Bound states of a waveguide link with two leads

· · A · · · B → · ·
· · C D E F G · · ·
· H I J · · K L M N
← O · · · · P · · ·

A to P are unit squares. Each arrow continues its row or column to infinity. With hard walls, bound the eigenvalues λₙ of −∇² below the continuum.

Bounds are rounded outwards (lower ones down, upper ones up). Gaps and binding energies come from the printed numbers.

The leads are 1 wide, so the continuum's edge is π² = 9.869604. Cutting off the leads and separating these pieces, with Neumann conditions on all sides that aren't entirely wall, can only lower any level that lies below the edge:

piece | size | hard on | levels/π²
A | 1×1 | left, right, top | too high: 1 + (1/2)² = 5/4
B | 1×1 | left, top | (1/2)² + (1/2)² = 1/2; too high: (1/2)² + (3/2)² = 5/2
CI | 1×2 | bottom | 0 + (1/4)² = 1/16; 0 + (3/4)² = 9/16; too high: 1 + (1/4)² = 17/16
DJ, HO | 1×2 | bottom, top | 0 + (1/2)² = 1/4; too high: 0 + 1 = 1
EF | 2×1 | bottom, top | too high: 0 + 1 = 1
G | 1×1 | right | (1/2)² + 0 = 1/4; too high: (1/2)² + 1 = 5/4
K | 1×1 | left | (1/2)² + 0 = 1/4; too high: (1/2)² + 1 = 5/4
LMN | 3×1 | right, bottom, top | too high: (1/6)² + 1 = 37/36
P | 1×1 | left, right, bottom | too high: 1 + (1/2)² = 5/4

With seven values below 1, at most seven levels lie there. Hard walls around CDIJ (2×2, with 1/2) prove at least one.

Cut each lead off. A hard wall at the cut raises the levels. A Robin wall with the coefficient κ = √(t − ε), where t is that lead's threshold, can only lower any level that lies below the energy ε. With ε at the edge, finite elements (Lehmann–Goerisch from below, Ritz from above) bracket the count:

lead kept, in widths | Robin levels ≥ | hard levels ≤ | count | time
0 | 4.293, 6.859, 7.637, 8.404, 9.453, 10.24 | 4.297, 7.271, 8.745, 9.266, 10.12 | 4 to 5 | 0.6 s
1/2 | 4.295, 7.098, 8.172, 8.695, 9.536, 10.23 | 4.296, 7.159, 8.446, 8.967, 9.894 | 4 to 5 | 0.7 s
3/2 | 4.295, 7.128, 8.293, 8.798, 9.590, 10.16 | 4.296, 7.132, 8.317, 8.834, 9.695, 10.28 | 5 | 0.7 s

Putting ε at each level gives the lower bounds below, and trial tails that decay at the rate κ give the upper ones. Binding is the edge minus the upper bound.

n | κ | lower | upper | binding/edge | gap/binding
1 | 2.36 | 4.29524 | 4.29527 | 56.5% | 0.00054%
2 | 1.655 | 7.12940 | 7.12972 | 27.8% | 0.012%
3 | 1.25 | 8.30501 | 8.30531 | 15.8% | 0.019%
4 | 1.026 | 8.81575 | 8.81624 | 10.7% | 0.047%
5 | 0.4902 | 9.62912 | 9.62921 | 2.44% | 0.037%

So exactly five levels lie below the edge. The maps give the trial probabilities in percent (uncertified), with the sign of ψ, or ± where both signs matter.

n = 1, with under 1% in the leads:
 ·  1  ·  ·  · <1  ·  ·  ·
 · 26 26  1 <1 <1  ·  ·  ·
 1 25 20  ·  · <1 <1 <1 <1
<1  ·  ·  ·  · <1  ·  ·  ·

n = 2, with 2% in the leads:
  ·  <1   ·   ·   ·  +9   ·   ·   ·
  ·  <1  <1  <1  +8 +41   ·   ·   ·
 <1  <1  <1   ·   · +31  +6  <1  <1
 <1   ·   ·   ·   ·  +3   ·   ·   ·

n = 3, with 8% in the leads:
  ·  <1   ·   ·   ·  <1   ·   ·   ·
  ·  ±1 −10  −2  <1  <1   ·   ·   ·
+34 +16  −2   ·   ·  <1  <1  <1  <1
+27   ·   ·   ·   ·  <1   ·   ·   ·

n = 4, with 9% in the leads:
  ·  <1   ·   ·   · −21   ·   ·   ·
  ·  <1  <1  −1  −4 −14   ·   ·   ·
 <1  <1  <1   ·   · +30 +13  +2  <1
 <1   ·   ·   ·   ·  +6   ·   ·   ·

n = 5, with 21% in the leads:
  ·  −1   ·   ·   ·  −1   ·   ·   ·
  ·  −7 +22 +14  +2  <1   ·   ·   ·
 ±2 −12  +3   ·   ·  <1  <1  <1  <1
+15   ·   ·   ·   ·  <1   ·   ·   ·